Charge transfer with four strictly correlated electrons on 8 sites of a honeycomb lattice

A finite lattice model has four electrons, at most one per site. Along two unit vectors at 60°, the sites are A (1,0), B (1,1), C (2,1), D (0,2), E (2,2), F (3,2), G (0,3), H (1,3):

  A
   B C
  D   E F
   G H

The Coulomb pair energy 36/r is rounded to w = 36, 21, 18, 14, 12, 10 at squared distances r² = 1, 3, 4, 7, 9, 12. For 0 ≤ x ≤ 0.4 the mean occupations are ρ = A 0.2 + x, B 0.3 + x, C 0.4, D 0.9 − x, E 0.5, F 1 − x, G 0.3 + x, H 0.4 − x. A plan is a mixture of configurations (lists of occupied sites) with these means, and V(x) is the least mean repulsion of any plan.

The pair energies are
   B  C  D  E  F  G  H
A 36 21 21 14 10 14 12
B    36 36 21 14 21 18
C       21 36 21 18 21
D          18 12 36 21
E             36 21 36
F                14 21
G                   36

Lower bounds. For a potential u on the sites, let c be the least of repulsion minus summed u over the 70 configurations. Averaging over a plan gives V(x) ≥ c + Σ u_i ρ_i(x), a line of slope u_A + u_B + u_G − u_D − u_F − u_H. Each u below is optimal at the stated x, and a configuration that attains c is in brackets.
1. At x = 0, u = (0, 26, 21, 36, 36, 13, 26, 21) has c = 111 − 85 = 26 (ADEF) and Σuρ = 95.8 − 18x, so V ≥ 121.8 − 18x.
2. At x = 0.4, u = (0, 28, 16, 25, 19, 0, 15, 4) has c = 127 − 62 = 65 (ABEG) and Σuρ = 52.9 + 14x, so V ≥ 117.9 + 14x.
3. Lines 1 and 2 cross at x ≈ 0.12, where u = (0, 26, 21, 26, 26, 3, 16, 11) has c = 106 − 50 = 56 (ACDF) and Σuρ = 64.8 + 2x, so V ≥ 120.8 + 2x.
4. Lines 2 and 3 cross at x ≈ 0.24, where u = (0, 28, 23, 26, 26, 1, 16, 11) has c = 131 − 75 = 56 (ACDE) and Σuρ = 64.2 + 6x, so V ≥ 120.2 + 6x.
5. Lines 2 and 4 cross at x ≈ 0.29, where u = (0, 28, 22, 25, 25, 0, 15, 10) has c = 127 − 68 = 59 (ABEG) and Σuρ = 60.7 + 8x, so V ≥ 119.7 + 8x.

Upper bounds. At both ends, and wherever the highest line changes, a plan attains it:
x = 0: 0.3 CDFH + 0.2 ADEF + 0.1 BDEF + 0.1 BDFH + 0.1 BEFG + 0.1 CDFG + 0.1 DEFG costs 0.3·117 + 0.2·111 + 0.1·137 + 0.1·122 + 0.1·127 + 0.1·122 + 0.1·137 = 121.8.
Lines 1 and 3, x = 1/20 = 0.05: 0.25 CDFH + 0.2 ADEF + 0.15 BEFG + 0.15 CDFG + 0.1 BDEF + 0.1 BDFH + 0.05 ADEG costs 0.25·117 + 0.2·111 + 0.15·127 + 0.15·122 + 0.1·137 + 0.1·122 + 0.05·124 = 120.9.
Lines 3 and 4, x = 0.6/4 = 0.15: 0.25 BEFG + 0.2 ACDF + 0.15 ADEG + 0.15 CDFH + 0.1 BDEF + 0.1 BDFH + 0.05 CDFG costs 0.25·127 + 0.2·106 + 0.15·124 + 0.15·117 + 0.1·137 + 0.1·122 + 0.05·122 = 121.1.
Lines 4 and 5, x = 0.5/2 = 0.25: 0.2 ACDF + 0.2 ADEG + 0.2 BEFG + 0.15 BCFG + 0.15 BDFH + 0.05 ACDE + 0.05 BDEF costs 0.2·106 + 0.2·124 + 0.2·127 + 0.15·124 + 0.15·122 + 0.05·131 + 0.05·137 = 121.7.
Lines 5 and 2, x = 1.8/6 = 0.3: 0.2 ACDF + 0.2 ADEG + 0.2 BCFG + 0.1 ABEG + 0.1 BDEF + 0.1 BDFH + 0.1 BEFG costs 0.2·106 + 0.2·124 + 0.2·124 + 0.1·127 + 0.1·137 + 0.1·122 + 0.1·127 = 122.1.
x = 0.4: 0.3 ABEG + 0.2 ACDF + 0.2 BCFG + 0.1 ADEG + 0.1 BDEF + 0.1 BDFG costs 0.3·127 + 0.2·106 + 0.2·124 + 0.1·124 + 0.1·137 + 0.1·133 = 123.5.
Mixing neighbouring plans attains it in between, so V is exact throughout. Its greatest sag below its end-to-end chord is 1.34, and relative to that the largest gap was 107% with 2 lines, 27% with 3 and 5.6% with 4.

At a kink two potentials are optimal, so their difference stops a combination of counts n from fluctuating:
x | slope | in every optimal plan
0.05 | −18 → 2 | n(ABC) = 1
0.15 | 2 → 6 | n(BC) − n(F) = 0
0.25 | 6 → 8 | n(AB) = 1
0.3 | 8 → 14 | n(CEH) = 1
For any bias b between −18 and 2, V(x) − bx is least at x = 0.05.